Boundary terms in a cluster bound for the pair-hopping model on a chain with four-rings, pentagons and four sites per cell at n = 1

Spin-½ electrons move on an infinite one-dimensional lattice with sites A, B, C and D in each cell. Each cell's bonds, with the far end's cell offset in brackets, are of four types:
  α: A–B, A–C
  β: B–D, C–D
  γ: B–C(1)
  δ: C–D(1), D–B(1)
Coordination numbers are 2 for A, and 4 for B, C and D.

  H = Σ_bonds [−t T_ij − W P_ij],

with T_ij = Σ_σ (c†_iσ c_jσ + h.c.), n_i = n_i↑ + n_i↓ and P_ij = c†_i↑ c†_i↓ c_j↓ c_j↑ + h.c. Here t = 1 and W = 2. There is n = 1 electron per site, and e is the ground-state energy per site.

Take the cluster B0 A1 C1 D1 D2, with sites numbered 1 to 5 in that order. Sites are named by position, so B1 is site B of cell 1. Which equalities between the means of equivalent operators raise its lower bound on e most, starting from equal weights?

Bounds are rounded outwards (lower ones down, upper ones up). Gaps and percentages come from the printed numbers.

Averaging a ground state over the lattice's symmetries keeps its energy and gives equivalent terms equal means. The equivalent sites are B ~ C. So if a cluster operator h has the same total coefficient, for each type of term, as one cell of H − μ Σ n_i, then 4e − 4μ = ⟨h⟩, which is at least the lowest level λ of h over all sectors of particle number and Sᶻ. Each bound has its own best μ, and a cluster's means refer to a mixture of the lowest states of h with the right density. The cluster has the bonds α 23, β 34, γ 13, δ 35. Equal weights give
  h = −2(T_23 + T_34 + T_35) − T_13 − 4(P_23 + P_34 + P_35) − 2 P_13 − μ[(n_1 + n_2 + n_3) + 0.5(n_4 + n_5)],
and e ≥ −2.9449 at μ ≈ 0.00. The largest sector has 100 states.

Upper bounds come from trial states. Uncorrelated sites, filled at random, have energy 0. A BCS state (on-site pair amplitudes up to 0.42) gives e ≤ −2.3274. Matrix-product states of bond dimension 16, 40 and 100 give e ≤ −2.3348, −2.4453 and −2.4845. A gap is the distance from a lower bound to −2.4845, relative to the energy 2.4845 gained over the uncorrelated sites.

If operators F and G are equivalent in the lattice, a multiple of F − G may be added to h, and the best one forces ⟨F⟩ = ⟨G⟩. We write d_i = n_i↑ n_i↓. For the two types of operator whose means disagree most, among simple ones on up to three orbitals, imposing just the most violated relation gives
  d_1 − d_3, with mean 0.103: e ≥ −2.9378;
  n_3 d_1 − n_1 d_3, with mean 0.103: e ≥ −2.9224.
Each step below makes such trials and keeps the best, reoptimizing all coefficients. An arrow is a translation, and ~ another symmetry.
step | F | G | their sites | ⟨F⟩, ⟨G⟩ before | both after | lower bound | its rise as a share of the starting gap
1 | n_3 d_1 | n_1 d_3 | C1 B0 ~ B0 C1 | 0.454, 0.351 | 0.346 | −2.9224 | 4.9%
2 | n_3 | n_1 | C1 ~ B0 | 1.008, 0.942 | 0.998 | −2.9215 | 0.2%
3 | d_1 | d_3 | B0 ~ C1 | 0.398, 0.391 | 0.392 | −2.9206 | 0.2%

Steps 1 and 3 bring in operators that h did not contain. Rounded to three decimals, the final certificate, at μ = 0, adds to h
  0.007(n_3 d_1 − n_1 d_3) + 0.487(n_3 − n_1) + 0.972(d_1 − d_3).
With 0, 1, 2, … electrons the lowest levels are about 0.00, −3.39, −10.57, −10.87, −11.682, −11.682, −11.682, −10.87, −10.57, −3.39, 0.00. The proved minimum gives e ≥ −11.6824/4 = −2.9206.

Optimizing the weights of H's terms imposes 2 relations and gives −2.9449. Whole families, with X_ij = Σ_σ (c†_iσ c_jσ + h.c.) n_i,−σ, add to that:
family | more relations | lower bound | share of that gap closed
+ d_i | 2 | −2.9206 | 5.3%
+ n_i d_j | 2 | −2.9215 | 5.1%
+ the families on up to two orbitals together | 6 | −2.9206 | 5.3%
The single families' largest mismatches at the optimized weights are d_1 0.491 against d_3 0.388; n_3 d_1 0.454 against n_1 d_3 0.351.
The family X_ij, with two relations, gains next to nothing alone and has no row. The last row took 0.1 s from a warm start, and the three chosen relations reach 100% of its gain over their starting point.

The gap 0.4361 of the best bound splits among the terms of H by the difference of their uncertified means:
term | coefficient per site | mean in the bound | in the best trial state | part of the gap
T_ij on α bonds | −0.5 | 0.810 | 0.729 | 0.041
P_ij on α bonds | −1 | 0.491 | 0.507 | −0.016
T_ij on β bonds | −0.5 | 0.810 | 0.475 | 0.168
P_ij on β bonds | −1 | 0.491 | 0.440 | 0.051
T_ij on γ bonds | −0.25 | 0.349 | 0.452 | −0.026
P_ij on γ bonds | −0.5 | 0.292 | 0.373 | −0.041
T_ij on δ bonds | −0.5 | 0.810 | 0.468 | 0.171
P_ij on δ bonds | −1 | 0.491 | 0.403 | 0.088

Result: −2.9206 ≤ e ≤ −2.4845, a gap of 18%. The lower bound comes from step 3, as worked above. The best mean-field energy found, −2.3274, is too high by 0.1571 to 0.5932.